Enclosing the natural occupation numbers of methylglyoxal

Methylglyoxal, C₃H₄O₂, has the SMILES CC(=O)C=O, whose order numbers its heavy atoms. The conformer taken has these (x, y, z) in Å and their images under x → −x: C1 (0, −0.67, 0.96), C2 (0, −0.36, −0.51), O3 (0, −1.19, −1.40), C4 (0, 1.12, −0.92), O5 (0, 2.03, −0.12), H on C1 (0.88, −0.22, 1.44), H on C1 (0, −1.75, 1.12), H on C4 (0, 1.27, −2.02). Ĥ is the Coulomb Hamiltonian of 26 electrons (12 more are frozen) in 15 orbitals: 7a′² 8a′² 9a′² 10a′² 11a′² 12a′² 13a′² 1a″² 14a′² 2a″² 15a′² 3a″² 16a′² of Hartree–Fock (RHF) in cc-pVDZ, and the lowest 2 of the 10 virtual combinations closest to the STO-3G space. Its rounded integrals define a finite-basis problem, not the continuum one. Energies are in mEh, with totals counted from E(RHF) = −265.661 Eh. The Fock levels are 7a′ −1413 (46% on O3), 8a′ −1037 (40% on C1), 9a′ −922 (35% on C4), 10a′ −765 (25% on C4), 11a′ −699 (41% on O3), 12a′ −684 (53% on O5), 13a′ −626 (34% on O3), 1a″ −622 (30% on C1), 14a′ −572 (45% on C1), 2a″ −550 (41% on O5), 15a′ −509, 3a″ −508 (48% on O3), 16a′ −420 (32% on O3), 4a″ 137 (28% on C4) and 5a″ 303 (35% on C4). Percentages are uncertified weights of orbitals on atoms and, below, of vectors in excitations i → a of the RHF determinant (only the largest are listed).

ψ is the lowest of 2150 ¹A′ states (in Cs), and n₁ ≥ … ≥ n₁₅ are the eigenvalues of its spin-summed one-electron density matrix. Given sharp floors L under its energy and β under the next level, bound them from the energies E and occupations of trial states φ: the normalized Møller–Plesset wavefunctions through a given order. Bounds are rounded outwards. Widths are taken from the printed bounds; other table entries, intermediate steps and diagnostics use unrounded values.

As an exception, sums of occupations come from their rounded bounds. The margin (±) from Weyl's inequality is rounded up.

The second ¹A′ level (59% 16a′² → 4a″²), rounded down, is β = 253. A verified Cholesky factorization of Ĥ − β plus a rank-one term proves that only ψ lies below it (this step needs the whole matrix, and is not timed below). A converged Temple bound gives L ≈ −64.8181. By Eckart, the angle between φ and ψ has sin²θ ≤ (E − L)/(β − L). Half of any orbital's occupation is a probability, sin²α, and no measurement separates two states by more than their angle, so α moves by at most θ. By min–max this holds for each n_k.

Order 2 lies 2.5701 above L, so θ ≤ arcsin √(2.5701/317.818) ≈ 0.09005. Its n₁₄ = 0.0611 has α = 0.1757, so ψ's lies between 2 sin²(0.1757 − θ) and 2 sin²(0.1757 + θ), in [0.014, 0.138]. Its n₁₃ = 1.9518 has α = 1.4149, so ψ's lies between 2 sin²(1.4149 − θ) and 2 sin²(1.4149 + θ), in [1.881, 1.992]. Weyl's inequality with the trace distance gives only n₁₄ = 0.0611 ± 0.180, which does not even prove it positive. The last column divides by the uncertified true n₁₄ = 0.0893.
φ | dimension | ms to find φ | E − L | θ ≤ | true θ (uncertified) | n₁₃ of φ | of ψ | n₁₄ of φ | of ψ | width/n₁₄
RHF | 1 | <0.1 | 64.8 | 0.469 | 0.27 | 2 | [1.592, 2] | 0 | [0, 0.408] | 4.6
order 1 | 238 | 3 | 11.8 | 0.195 | 0.13 | 1.9760 | [1.820, 2] | 0.0315 | [0, 0.198] | 2.2
order 2 | 2150 | 6 | 2.57 | 0.0901 | 0.060 | 1.9518 | [1.881, 1.992] | 0.0611 | [0.014, 0.138] | 1.4
order 3 | 2150 | 8 | 0.586 | 0.0430 | 0.028 | 1.9381 | [1.904, 1.965] | 0.0769 | [0.047, 0.114] | 0.75
order 4 | 2150 | 9 | 0.136 | 0.0208 | 0.013 | 1.9313 | [1.915, 1.946] | 0.0842 | [0.068, 0.102] | 0.38
order 6 | 2150 | 13 | 0.00726 | 0.00478 | 0.0029 | 1.9268 | [1.9231, 1.9304] | 0.0886 | [0.0847, 0.0926] | 0.088
order 8 | 2150 | 17 | 0.000384 | 0.00110 | 0.00075 | 1.9260 | [1.9251, 1.9268] | 0.0892 | [0.0883, 0.0902] | 0.021

With order 8's θ ≤ 0.00110, the largest occupations are:
occupation | φ's natural orbital | in φ | α | in ψ
n₁ | 36% 14a′ | 2.0000 | 1.5700 | [1.999992, 2]
n₂ | 44% 14a′ | 2.0000 | 1.5681 | [1.999971, 1.999996]
n₃ | 68% 7a′ | 2.0000 | 1.5666 | [1.999944, 1.999982]
n₄ | 36% 11a′ | 1.9999 | 1.5627 | [1.999829, 1.999902]
n₅ | 50% 15a′ | 1.9998 | 1.5616 | [1.999786, 1.999868]
n₆ | 59% 1a″ | 1.9997 | 1.5595 | [1.999692, 1.999792]
n₇ | 38% 16a′ | 1.9997 | 1.5585 | [1.99964, 1.99976]
n₈ | 30% 15a′ | 1.9995 | 1.5549 | [1.99942, 1.99957]
n₉ | 54% 16a′ | 1.9994 | 1.5540 | [1.99935, 1.99951]
n₁₀ | 60% 10a′ | 1.9978 | 1.5373 | [1.99761, 1.99791]
n₁₁ | 68% 9a′ | 1.9972 | 1.5336 | [1.99706, 1.99740]

The weak occupations, from n₁₄ on and including those not shown, add up to [0.1386, 0.1420], while 26 less the others gives [0.1380, 0.1427]. Between 0.02 and 1.98, a common rule for choosing active orbitals, lie n₁₂ to n₁₅, and provably no others. Lowering L by 0.1 would widen n₁₄ to [0.075, 0.105], by 1 to [0.048, 0.142] and by 10 to [0.002, 0.287].

Varying C4–O5 (moving its two sides rigidly), with new orbitals, order 8 gives:
C4–O5 | E − L | β − L | θ ≤ | n₁₃ of φ | of ψ | n₁₄ of φ | of ψ
1.10 Å | 0.000196 | 351 | 0.000748 | 1.9361 (3a″) | [1.9355, 1.9366] | 0.0752 (4a″) | [0.0746, 0.0758]
1.21 Å | 0.000384 | 318 | 0.00110 | 1.9260 (3a″) | [1.9251, 1.9268] | 0.0892 (4a″) | [0.0883, 0.0902]
1.40 Å | 0.00115 | 267 | 0.00208 | 1.8812 (3a″) | [1.8792, 1.8832] | 0.1316 (4a″) | [0.1295, 0.1337]
1.60 Å | 0.00349 | 235 | 0.00386 | 1.8538 (3a″) | [1.8497, 1.8578] | 0.1606 (4a″) | [0.1564, 0.1649]

So n₁₄ rises at each step from 1.10 Å to 1.60 Å.